# Onsager's bound, improved by the squares of the random-phase approximation: 4 electrons in 4 orbitals of isodiazene with its N1–H4 bond stretched to 2.05 Å

Isodiazene (H₂N₂, SMILES [NH2+]=[N-], with its heavy atoms numbered from the left), with its N1–H4 bond stretched from 1.06 to 2.05 Å. Bond lengths in Å: N1–N2 1.19; N1–H3 1.06. We keep 4 electrons in 4 localized RHF/6-31G orbitals, and freeze the other 12. Filled in the mean field: 1 = σ(H3–N1–H4), 2 = π(N1–N2). Empty: 3 = π*(N1–N2), 4 = σ*(N2–N1–H4). The exchange integrals (pq|pq) listed below are rounded up, to keep the repulsion positive.

H = Σ h_pq E_pq + ½ Σ (pq|rs) (E_pq E_rs − δ_qr E_ps), where E_pq = a†_p↑ a_q↑ + a†_p↓ a_q↓. It is defined by these rounded integrals, in units of 10 millihartree, with h_pq = h_qp and (pq|rs) = (qp|rs) = (rs|pq). Any others are zero.
h11 = −191, h22 = −195, h33 = −145, h44 = −140, h14 = 29, h23 = −24
(11|11) = 48, (11|22) = 42, (11|33) = 37, (11|44) = 40, (22|22) = 55, (22|33) = 53, (22|44) = 40, (33|33) = 61, (33|44) = 40, (44|44) = 46
(12|12) = 2, (13|13) = 1, (14|14) = 11, (23|23) = 17, (24|24) = 2, (34|34) = 2
(11|14) = −8, (11|23) = 10, (22|14) = −11, (22|23) = 6, (33|14) = −9, (33|23) = −5, (44|14) = −2, (44|23) = 3
(12|13) = 1, (12|24) = −1, (12|34) = −1, (13|24) = −1, (14|23) = −5

Proved bounds are rounded outwards, the gaps between them come from the printed numbers, and a number after “at most” is rounded up. Means, estimates and other approximate numbers below are rounded one at a time, so a list of them can miss its exact total in the last digit, and one that shows as zero may just be small. The bounds and gains that are used to compare choices come from unrounded coefficients, so a proof with rounded ones can differ from them. Choices that are combined are tuned again together, so their gains do not simply add.

The aim is to bound the lowest energy E of 4 electrons from below, by writing H as nonnegative operators plus a one-electron operator. Write E12 for E_pq with p = 1 and q = 2, n1 = E11, T12 = E12 + E21 and |A|² = A†A.

## The repulsion as a sum of squares

Measure the densities from their mean-field values: δn1 = n1 − 2, δn2 = n2 − 2, δn3 = n3 and δn4 = n4. Let X_pq be δn_p for p = q and T_pq for p < q, and W = ½ Σ (pq|rs) X_pq X_rs, summed over p ≤ q and r ≤ s. Then H − W = Σ h_pq E_pq + J − S. Here J is the mean field's Hartree potential less its Hartree energy, and S = ½ Σ (pr|rq) E_pq is the self-interaction:
J = −374 + 180 n1 + 194 n2 + 180 n3 + 160 n4 − 38 T14 + 32 T23
S = 31 n1 + 38 n2 + 40.5 n3 + 30.5 n4 − 5.5 T14 + T23

Completing the square in each X in turn (a Cholesky factorization) writes W as a sum of squares of Hermitian operators, whose weights are all positive: δn1 24, δn2 9.1, δn3 4.6, δn4 5.0, T12 1.0, T13 0.25, T14 2.9, T23 1.9, T24 0.50, T34 0.50. Dropping W, as Onsager did, leaves
H ≥ −374 − 42 n1 − 39 n2 − 5.5 n3 − 10.5 n4 − 3.5 T14 + 7 T23
A one-electron operator is least when the lowest eigenvectors of its matrix are filled with two electrons each. Its eigenvalues, rounded down, are −42.39, −40.41, −10.12 and −4.1, so E ≥ −374 − 2·42.39 − 2·40.41 = −539.6. Here and below, weights and slacks are shown rounded, but the weights' signs and the bounds on the eigenvalues were checked in exact arithmetic.

## A trial state

H is small enough to diagonalize numerically, so we use the ground state and its energy to choose a short trial state, allowing up to seven configurations and 26 determinants in all. For an upper bound, mix these configurations, where |2↑↓0⟩ means a†_1↑ a†_1↓ a†_2↑ a†_3↓ acting on the vacuum, and so on:
φ1 = |2200⟩
φ2 = |2020⟩
φ3 = |0202⟩
φ4 = |↑↑↓↓⟩ − 2|↑↓↑↓⟩ + |↑↓↓↑⟩ + |↓↑↑↓⟩ − 2|↓↑↓↑⟩ + |↓↓↑↑⟩
φ5 = |2↑↓0⟩ − |2↓↑0⟩
φ6 = |0022⟩
The determinant |2200⟩ has the energy −2·191 − 2·195 + 48 + 55 + 4·42 − 2·2 = −505. By the Slater–Condon rules, the lower triangle of ⟨φi|H + 505|φj⟩ is
φ1: 0
φ2: 17, 88
φ3: 11, 0, 92
φ4: −30, −24, −24, 1188
φ5: 2, −20, 0, 12, 112
φ6: 0, 11, 17, −30, 0, 198
Take ψ = 100 φ1 − 19 φ2 − 11 φ3 + 2 φ4 − 5 φ5 + 2 φ6. Then ⟨ψ|H + 505|ψ⟩ = −54540 and ⟨ψ|ψ⟩ = 10584, so E ≤ −505 − 54540/10584 ≤ −510.15.

## Where the slack is

Dropping W treats every X as if it could stay at zero. But in |2200⟩ a transition density T_ia, from an orbital i to an emptier orbital a, has ⟨T_ia²⟩ = n_i − n_a, so the loss should be near ½ Σ (n_i − n_a)(ia|ia) = 1 + 11 + 17 + 2 = 31. The bounds are in fact about 29.45 apart, of which ⟨W⟩ in ψ is 23.37, and 6.08 is the one-electron operator's mean in ψ above its minimum.

## Squares that nearly vanish on the ground state

The de-excitation E_ia gives zero on the mean-field state, so a square built around it wastes little. With a little T_ia added, w E_ia + c T_ia = (w + c) E_ia + c E_ai has the form of an annihilation operator of the random-phase approximation. For any C = Σ c_pq X_pq and w > 0,
|w E_ia + C|²/w = w E_ai E_ia + ½ (T_ia C + C T_ia) + C²/w + ½ [E_ai − E_ia, C].
The two middle terms come out of W. The commutator is a one-electron operator, by [E_pq, E_rs] = δ_qr E_ps − δ_ps E_rq. The first term has to be paid for by the gap between the two orbitals' levels, which are the coefficients of n_i and n_a in the bound on H above. The operator E_ai E_ia is at most 2, and vanishes if a is empty or i is full, so for any split w = u + v with u, v ≥ 0,
2u (2 − n_i) + 2v n_a − w E_ai E_ia ≥ 0.
Subtracting this from H raises level i by 2u and lowers level a by 2v. For an estimate take C = c T_ia alone. It uses up the term ½ K T_ia² of W, where K = (ia|ia), when c + c²/w = K/2, and its commutator c (n_a − n_i) then gains c for each electron that i has more than a. The levels meet when 2w + 2c reaches their gap Δ, which gives c = KΔ/(2K + 2Δ).

| excitation i → a | K | Δ | c | w | estimated gain |
| --- | --- | --- | --- | --- | --- |
| 1 → 3 | 1 | 36.5 | 0.5 | 17.8 | 1.0 |
| 1 → 4 | 11 | 31.5 | 4.1 | 11.7 | 8.2 |
| 2 → 3 | 17 | 33.5 | 5.64 | 11.1 | 11.3 |
| 2 → 4 | 2 | 28.5 | 0.93 | 13.3 | 1.9 |

Excitations that share an orbital have to share its distance from the Fermi level, so begin with the best set that share none, leaving out any that gains under a tenth as much as the largest. That is 1 → 4 and 2 → 3, for an estimated gain of 19.5. Once T_ia² is used up, W can stay positive only if its other terms with T_ia go too. So each further X_pq enters C with about (ia|pq)/(1 + 2c/w), less whatever any other squares already take of that coupling. Since all the levels have to fit around one Fermi level, we take w and its split into u and v from a numerical optimization of every coefficient, and then tune them to suit this rule for C.

For 1 → 4 take u = 5.7 and v = 2.6:
22.8 − 11.4 n1 + 5.2 n4 − 8.3 E41E14 ≥ 0
|8.3 E14 + C14|²/8.3 ≥ 0, with C14 = 3.68 T14 − 3.6 δn1 − 5.5 δn2 − 5.2 δn3 − 0.9 δn4 − 1.3 T23
½ [E41 − E14, C14] = −3.68 n1 + 3.68 n4 − 1.35 T14

For 2 → 3 take u = 3 and v = 3.7:
12 − 6 n2 + 7.4 n3 − 6.7 E32E23 ≥ 0
|6.7 E23 + C23|²/6.7 ≥ 0, with C23 = 4.82 T23 + 3.6 δn1 + 1.8 δn2 − 2.7 δn3 + 1.1 δn4 − 1.05 T14
½ [E32 − E23, C23] = −4.82 n2 + 4.82 n3 + 2.25 T23

Subtract all these nonnegative operators from H. An exact Cholesky factorization confirms that what remains of W is still a sum of squares. Its terms in the T_ia² are roughly
0.50 T13² + 0.024 T14² + 0.0089 T23² + 1.0 T24²
Dropping it leaves
H ≥ −408.8 − 26.92 n1 − 28.18 n2 − 17.72 n3 − 19.38 n4 − 2.15 T14 + 4.75 T23
Its eigenvalues, rounded down, are −30.02, −27.49, −18.82 and −15.89, so E ≥ −408.8 − 2·30.02 − 2·27.49 = −523.82.

The lower bound is at most 13.67 below the upper bound. Evaluating each nonnegative part in ψ shows where that slack lies.

| part | slack |
| --- | --- |
| the bound on E41E14 | 0.21 |
| the square for 1 → 4 | 1.36 |
| the bound on E32E23 | 0.48 |
| the square for 2 → 3 | 2.79 |
| what remains of W | 3.68 |
| the one-electron part | 5.15 |

## What to add next

- A square for another excitation takes its exchange integral out of W, but competes for the same gaps.
- The bound on E_ai E_ia is loose when both electrons have moved from i to a. Squares of pair operators can put that slack to use. A plain square leaves a loss of K − 2c = K²/(K + Δ), which is roughly twice the pair's true correlation energy, so they should win back about half of that.
- Any sum q of the δn is an integer, so q(q + 1) ≥ 0 and q(q − 1) ≥ 0. Subtracting a multiple of the first spends some of W to lower those orbitals' levels, and of the second to raise them, which can leave more room for u and v.
- A leftover term in T_ia lets the one-electron part mix i and a without paying any repulsion. Centring the squares on another density adds that density's potential, which can cancel the term.

With every coefficient optimized numerically, the inequalities used so far would give about −523.22. The table has a selection of candidates. The last column is how much each candidate would add to that, optimized in the same way (computed, not proved).

| candidate | evidence | gain |
| --- | --- | --- |
| a square for 1 → 3 | what remains of W's T13² term is 0.9 in ψ, and level 3 is now 9.2 above level 1 | 0.79 |
| a square for 2 → 4 | what remains of W's T24² term is 1.9 in ψ, and level 4 is now 8.8 above level 2 | 1.08 |
| pair squares for 1 → 4 | ½ K²/(K + Δ) ≈ 1.42 | 1.36 |
| pair squares for 2 → 3 | ½ K²/(K + Δ) ≈ 2.86 | 2.44 |
| a downward shift of levels 1 and 4 | now at −26.9 and −19.4 | 0.00 |
| an upward shift of levels 1 and 4 | now at −26.9 and −19.4 | 0.00 |
| new centres | T23 has the coefficient 4.8, and level 3 is now 10.5 above level 2 | 6.29 |

Go through the best candidates in order of gain, keeping each that still adds enough to those already kept, up to three now and two more in a second and last round. What counts as enough is set afresh in each round, from its best gain and the distance to the upper bound. Take new centres, pair squares for 2 → 3 and pair squares for 1 → 4, for a bound of about −514.41.

After that the others would add: a square for 1 → 3, 0.60; a square for 2 → 4, 1.13; a downward shift of levels 1 and 4, 0.00; an upward shift of levels 1 and 4, 0.00.

Take a square for 2 → 4 and a square for 1 → 3 as well, for a bound of about −512.86.

## The improved proof

Start again from Onsager's form of H, with new weights and with operators D in place of the C. The weights are found as before, and the D follow the same rule as the C. With that rule and the rounding, the proof can fall short of the optimized bound.

With the pair operator P_p = a_p↓ a_p↑, the bound on E_ai E_ia still holds after subtracting 2u |P_i†|² + 2v |P_a|². Put in their place 2u |P_i† + t P_a†|² + 2v |P_a + t P_i|², which nearly vanish if −t is near the amplitude for moving the pair from i to a. Since 2 (P_a†P_i + P_i†P_a) = T_ia² − 2 E_ai E_ia + n_a − n_i, 2|P_i|² ≤ n_i and 2|P_a†|² ≤ 2 − n_a, that gives
2u (2 − n_i) + 2v n_a + ½ s (T_ia² + n_a − n_i) + u t² (2 − n_a) + v t² n_i − w E_ai E_ia ≥ 0,
where s = 2 (u + v) t and w = u + v + s. We round u t² and v t² up.

For 1 → 4 take u = 5.8, v = 3.1 and s = 3.7, so that t ≈ 0.21:
23.72 − 13.31 n1 + 7.79 n4 + 1.85 T14² − 12.6 E41E14 ≥ 0
|12.6 E14 + D14|²/12.6 ≥ 0, with D14 = 2.81 T14 − 4.6 δn1 − 7.2 δn2 − 6.9 δn3 − 1.1 δn4 − 1.47 T23
½ [E41 − E14, D14] = −2.81 n1 + 2.81 n4 − 1.75 T14

For 2 → 3 take u = 3.5, v = 7.2 and s = 4.7, so that t ≈ 0.22:
14.34 − 9 n2 + 16.58 n3 + 2.35 T23² − 15.4 E32E23 ≥ 0
|15.4 E23 + D23|²/15.4 ≥ 0, with D23 = 4.6 T23 + 5.6 δn1 + 2.7 δn2 − 4.1 δn3 + 1.7 δn4 − 1.8 T14
½ [E32 − E23, D23] = −4.6 n2 + 4.6 n3 + 3.4 T23

For 2 → 4 take u = 0 and v = 2:
4 n4 − 2 E42E24 ≥ 0
|2 E24 + D24|²/2 ≥ 0, with D24 = 0.7 T24 − 0.5 T12 − 0.4 T13
½ [E42 − E24, D24] = −0.7 n2 + 0.7 n4 − 0.25 T14

For 1 → 3 take u = 0.9 and v = 0:
3.6 − 1.8 n1 − 0.9 E31E13 ≥ 0
|0.9 E13 + D13|²/0.9 ≥ 0, with D13 = 0.3 T13 + 0.5 T12 − 0.18 T24
½ [E31 − E13, D13] = −0.3 n1 + 0.3 n3 + 0.25 T23

To recentre, replace each X by X − x in the D and in what remains of W, and each E_ia in its square by E_ia − x_ia/2. These squares stay nonnegative, and the commutators don't change. The x are tuned numerically along with the weights, and x_ia tends to have the opposite sign to the leftover coefficient of T_ia:
−0.08 for δn1, −0.08 for δn2, 0.1 for δn3, 0.08 for δn4, 0.04 for T14, −0.08 for T23
The old squares minus the new ones is linear in the X, and joins the one-electron part. It is Σ (pq|rs) x_pq (X_rs − ½ x_rs) + ½ Σ (w − 2s) x_ia (T_ia − ½ x_ia). That comes to
2.82892 − 1.42 n1 − 0.18 n2 + 2.14 n3 + 0.96 n4 + 1.404 T14 − 3.34 T23

Subtract all these nonnegative operators from H. An exact Cholesky factorization confirms that what remains of W is still a sum of squares. Its terms in the T_ia² are roughly
0.020 T13² + 0.0029 T14² + 0.0045 T23² + 0.019 T24²
Dropping it leaves
H ≥ −412.83108 − 25.2 n1 − 24.88 n2 − 24.84 n3 − 24.84 n4 − 0.096 T14 + 0.01 T23
Its eigenvalues, rounded down, are −25.23, −24.89, −24.84 and −24.82, so E ≥ −412.83108 − 2·25.23 − 2·24.89 = −513.07108.

The lower bound is at most 2.93 below the upper bound. Evaluating each nonnegative part in ψ shows where that slack lies.

| part | slack |
| --- | --- |
| the bound on E41E14 | 0.22 |
| the square for 1 → 4 | 0.26 |
| the bound on E32E23 | 0.05 |
| the square for 2 → 3 | 0.41 |
| the bound on E42E24 | 0.11 |
| the square for 2 → 4 | 0.65 |
| the bound on E31E13 | 0.05 |
| the square for 1 → 3 | 0.31 |
| what remains of W | 0.76 |
| the one-electron part | 0.09 |
| rounding of the total and of the rows above | 0.02 |

## Result

So, rounding outwards, −513.08 ≤ E ≤ −510.15 is proved for this Hamiltonian. The window is 2.93 wide (about 29 millihartree), against the 5.15 by which the upper bound lies below the mean-field determinant. Diagonalizing in floating point gives E ≈ −510.21, which isn't part of the proof.

# The same method for one N–H σ bond and one N–N π bond of isodiazene with its N1–H4 bond stretched to 1.45 Å

Isodiazene (H₂N₂, SMILES [NH2+]=[N-], with its heavy atoms numbered from the left), with its N1–H4 bond stretched from 1.06 to 1.45 Å. Bond lengths in Å: N1–N2 1.19. We keep 4 electrons in 4 localized RHF/6-31G orbitals, and freeze the other 12. Filled in the mean field: 1 = σ(N1–H4), 2 = π(N1–N2). Empty: 3 = π*(N1–N2), 4 = σ*(N1–H4). The exchange integrals (pq|pq) listed below are rounded up, to keep the repulsion positive.

H = Σ h_pq E_pq + ½ Σ (pq|rs) (E_pq E_rs − δ_qr E_ps), where E_pq = a†_p↑ a_q↑ + a†_p↓ a_q↓. It is defined by these rounded integrals, in units of 10 millihartree, with h_pq = h_qp and (pq|rs) = (qp|rs) = (rs|pq). Any others are zero.
h11 = −209, h22 = −199, h33 = −138, h44 = −153, h14 = −30, h23 = −26
(11|11) = 59, (11|22) = 45, (11|33) = 36, (11|44) = 55, (22|22) = 56, (22|33) = 51, (22|44) = 43, (33|33) = 63, (33|44) = 37, (44|44) = 55
(12|12) = 3, (13|13) = 2, (14|14) = 17, (23|23) = 15, (24|24) = 2, (34|34) = 2
(11|14) = 6, (11|23) = 10, (22|14) = 13, (22|23) = 7, (33|14) = 10, (33|23) = −7, (44|14) = 2, (44|23) = 8
(12|13) = 2, (12|24) = 2, (12|34) = 1, (13|24) = 1, (13|34) = 1, (14|23) = 5, (24|34) = 1

The aim is to bound the lowest energy E of 4 electrons from below, by writing H as nonnegative operators plus a one-electron operator.

## The repulsion as a sum of squares

Measure the densities from their mean-field values: δn1 = n1 − 2, δn2 = n2 − 2, δn3 = n3 and δn4 = n4. Then H − W = Σ h_pq E_pq + J − S.
J = −410 + 208 n1 + 202 n2 + 174 n3 + 196 n4 + 38 T14 + 34 T23
S = 40.5 n1 + 38 n2 + 41 n3 + 38 n4 + 5.5 T14 + 1.5 T23

Completing the square in each X in turn (a Cholesky factorization) writes W as a sum of squares of Hermitian operators, whose weights are all positive: δn1 30, δn2 11, δn3 7.7, δn4 1.7, T12 1.5, T13 0.33, T14 4.4, T23 1.2, T24 0.25, T34 0.50. Dropping W, as Onsager did, leaves
H ≥ −410 − 41.5 n1 − 35 n2 − 5 n3 + 5 n4 + 2.5 T14 + 6.5 T23
Its eigenvalues, rounded down, are −41.64, −36.35, −3.66 and 5.13, so E ≥ −410 − 2·41.64 − 2·36.35 = −565.98.

## A trial state

H is small enough to diagonalize numerically, so we use the ground state and its energy to choose a short trial state, allowing up to seven configurations and 26 determinants in all. For an upper bound, mix these configurations, where |2↑↓0⟩ means a†_1↑ a†_1↓ a†_2↑ a†_3↓ acting on the vacuum, and so on:
φ1 = |2200⟩
φ2 = |0202⟩
φ3 = |2020⟩
φ4 = |↑↑↓↓⟩ − 2|↑↓↑↓⟩ + |↑↓↓↑⟩ + |↓↑↑↓⟩ − 2|↓↑↓↑⟩ + |↓↓↑↑⟩
φ5 = |0022⟩
φ6 = |2↑↓0⟩ − |2↓↑0⟩
The determinant |2200⟩ has the energy −2·209 − 2·199 + 59 + 56 + 4·45 − 2·3 = −527. By the Slater–Condon rules, the lower triangle of ⟨φi|H + 527|φj⟩ is
φ1: 0
φ2: 17, 102
φ3: 15, 0, 95
φ4: 30, 24, 24, 1314
φ5: 0, 15, 17, 30, 207
φ6: −2, 0, −30, −18, 0, 108
Take ψ = 100 φ1 − 16 φ2 − 16 φ3 − 2 φ4 + 3 φ5 − 3 φ6. Then ⟨ψ|H + 527|ψ⟩ = −58133 and ⟨ψ|ψ⟩ = 10587, so E ≤ −527 − 58133/10587 ≤ −532.49.

## Where the slack is

Dropping W treats every X as if it could stay at zero. But in |2200⟩ a transition density T_ia, from an orbital i to an emptier orbital a, has ⟨T_ia²⟩ = n_i − n_a, so the loss should be near ½ Σ (n_i − n_a)(ia|ia) = 2 + 17 + 15 + 2 = 36. The bounds are in fact about 33.49 apart, of which ⟨W⟩ in ψ is 26.88, and 6.61 is the one-electron operator's mean in ψ above its minimum.

## Squares that nearly vanish on the ground state

| excitation i → a | K | Δ | c | w | estimated gain |
| --- | --- | --- | --- | --- | --- |
| 1 → 3 | 2 | 36.5 | 0.95 | 17.3 | 1.9 |
| 1 → 4 | 17 | 46.5 | 6.22 | 17.0 | 12.4 |
| 2 → 3 | 15 | 30 | 5.0 | 10.0 | 10.0 |
| 2 → 4 | 2 | 40 | 0.952 | 19.0 | 1.9 |

Excitations that share an orbital have to share its distance from the Fermi level, so begin with the best set that share none, leaving out any that gains under a tenth as much as the largest. That is 1 → 4 and 2 → 3, for an estimated gain of 22.4. Once T_ia² is used up, W can stay positive only if its other terms with T_ia go too. So each further X_pq enters C with about (ia|pq)/(1 + 2c/w), less whatever any other squares already take of that coupling.

For 1 → 4 take u = 6.7 and v = 7.6:
26.8 − 13.4 n1 + 15.2 n4 − 14.3 E41E14 ≥ 0
|14.3 E14 + C14|²/14.3 ≥ 0, with C14 = 5.93 T14 + 2.7 δn1 + 6.8 δn2 + 5.9 δn3 + 0.6 δn4 + 1.72 T23
½ [E41 − E14, C14] = −5.93 n1 + 5.93 n4 + 1.05 T14

For 2 → 3 take u = 3.8 and v = 2.9:
15.2 − 7.6 n2 + 5.8 n3 − 6.7 E32E23 ≥ 0
|6.7 E23 + C23|²/6.7 ≥ 0, with C23 = 4.4 T23 + 4 δn1 + 2.3 δn2 − 3.6 δn3 + 3.4 δn4 + 0.8 T14
½ [E32 − E23, C23] = −4.4 n2 + 4.4 n3 + 2.95 T23

Subtract all these nonnegative operators from H. An exact Cholesky factorization confirms that what remains of W is still a sum of squares. Its terms in the T_ia² are roughly
1.0 T13² + 0.015 T14² + 0.0036 T23² + 1.0 T24²
Dropping it leaves
H ≥ −452 − 22.17 n1 − 23 n2 − 15.2 n3 − 16.13 n4 + 1.45 T14 + 3.55 T23
Its eigenvalues, rounded down, are −24.38, −22.51, −15.8 and −13.83, so E ≥ −452 − 2·24.38 − 2·22.51 = −545.78.

The lower bound is at most 13.29 below the upper bound.

| part | slack |
| --- | --- |
| the bound on E41E14 | 0.75 |
| the square for 1 → 4 | 1.00 |
| the bound on E32E23 | 0.35 |
| the square for 2 → 3 | 2.71 |
| what remains of W | 4.60 |
| the one-electron part | 3.88 |

## What to add next

With every coefficient optimized numerically, the inequalities used so far would give about −545.29. The table has a selection of candidates. The last column is how much each candidate would add to that, optimized in the same way (computed, not proved).

| candidate | evidence | gain |
| --- | --- | --- |
| a square for 1 → 3 | what remains of W's T13² term is 1.9 in ψ, and level 3 is now 7.0 above level 1 | 1.41 |
| a square for 2 → 4 | what remains of W's T24² term is 1.9 in ψ, and level 4 is now 6.9 above level 2 | 1.06 |
| pair squares for 1 → 4 | ½ K²/(K + Δ) ≈ 2.28 | 1.76 |
| pair squares for 2 → 3 | ½ K²/(K + Δ) ≈ 2.50 | 2.64 |
| a downward shift of levels 1 and 4 | now at −22.2 and −16.1 | 0.00 |
| an upward shift of levels 1 and 4 | now at −22.2 and −16.1 | 0.00 |
| new centres | T23 has the coefficient 3.6, and level 3 is now 7.8 above level 2 | 4.55 |

Take new centres, pair squares for 2 → 3 and pair squares for 1 → 4, for a bound of about −537.84.

After that the others would add: a square for 1 → 3, 1.08; a square for 2 → 4, 1.07; a downward shift of levels 1 and 4, 0.00; an upward shift of levels 1 and 4, 0.00.

Take a square for 1 → 3 and a square for 2 → 4 as well, for a bound of about −535.82.

## The improved proof

Start again from Onsager's form of H, with new weights and with operators D in place of the C.

For 1 → 4 take u = 6.1, v = 6.4 and s = 4.8, so that t ≈ 0.19:
24.86 − 14.36 n1 + 14.97 n4 + 2.4 T14² − 17.3 E41E14 ≥ 0
|17.3 E14 + D14|²/17.3 ≥ 0, with D14 = 4.68 T14 + 3.1 δn1 + 8 δn2 + 7.2 δn3 + 0.6 δn4 + 1.79 T23
½ [E41 − E14, D14] = −4.68 n1 + 4.68 n4 + 1.25 T14

For 2 → 3 take u = 4.8, v = 4.6 and s = 4.3, so that t ≈ 0.23:
19.72 − 11.5 n2 + 11.09 n3 + 2.15 T23² − 13.7 E32E23 ≥ 0
|13.7 E23 + D23|²/13.7 ≥ 0, with D23 = 3.99 T23 + 5.9 δn1 + 3.4 δn2 − 5.4 δn3 + 5 δn4 + 1.42 T14
½ [E32 − E23, D23] = −3.99 n2 + 3.99 n3 + 4.4 T23

For 1 → 3 take u = 1.7 and v = 0:
6.8 − 3.4 n1 − 1.7 E31E13 ≥ 0
|1.7 E13 + D13|²/1.7 ≥ 0, with D13 = 0.67 T13 + 0.9 T12 + 0.28 T24 + 0.5 T34
½ [E31 − E13, D13] = −0.67 n1 + 0.67 n3 − 0.25 T14 + 0.45 T23

For 2 → 4 take u = 0 and v = 1.7:
3.4 n4 − 1.7 E42E24 ≥ 0
|1.7 E24 + D24|²/1.7 ≥ 0, with D24 = 0.67 T24 + 0.9 T12 + 0.28 T13 + 0.5 T34
½ [E42 − E24, D24] = −0.67 n2 + 0.67 n4 + 0.45 T14 − 0.25 T23

To recentre, replace each X by X − x in the D and in what remains of W, and each E_ia in its square by E_ia − x_ia/2. The x are tuned numerically along with the weights, and x_ia tends to have the opposite sign to the leftover coefficient of T_ia:
−0.08 for δn1, −0.1 for δn2, 0.1 for δn3, 0.1 for δn4, −0.02 for T14, −0.02 for T23
The old squares minus the new ones is linear in the X, and joins the one-electron part. It is Σ (pq|rs) x_pq (X_rs − ½ x_rs) + ½ Σ (w − 2s) x_ia (T_ia − ½ x_ia). That comes to
1.10992 − 0.44 n1 − 0.2 n2 + 1.96 n3 + 0.3 n4 − 1.097 T14 − 1.851 T23

Subtract all these nonnegative operators from H. An exact Cholesky factorization confirms that what remains of W is still a sum of squares. Its terms in the T_ia² are roughly
0.020 T13² + 0.0068 T14² + 0.013 T23² + 0.020 T24²
Dropping it leaves
H ≥ −460.27008 − 18.83 n1 − 19.04 n2 − 18.79 n3 − 18.42 n4 − 0.047 T14 + 0.049 T23
Its eigenvalues, rounded down, are −19.05, −18.84, −18.79 and −18.42, so E ≥ −460.27008 − 2·19.05 − 2·18.84 = −536.05008.

The lower bound is at most 3.57 below the upper bound.

| part | slack |
| --- | --- |
| the bound on E41E14 | 0.07 |
| the square for 1 → 4 | 0.20 |
| the bound on E32E23 | 0.14 |
| the square for 2 → 3 | 0.71 |
| the bound on E31E13 | 0.18 |
| the square for 1 → 3 | 0.65 |
| the bound on E42E24 | 0.18 |
| the square for 2 → 4 | 0.62 |
| what remains of W | 0.73 |
| the one-electron part | 0.07 |
| rounding of the total and of the rows above | 0.02 |

## Result

So, rounding outwards, −536.06 ≤ E ≤ −532.49 is proved for this Hamiltonian. The window is 3.57 wide (about 36 millihartree), against the 5.49 by which the upper bound lies below the mean-field determinant. Diagonalizing in floating point gives E ≈ −532.56, which isn't part of the proof.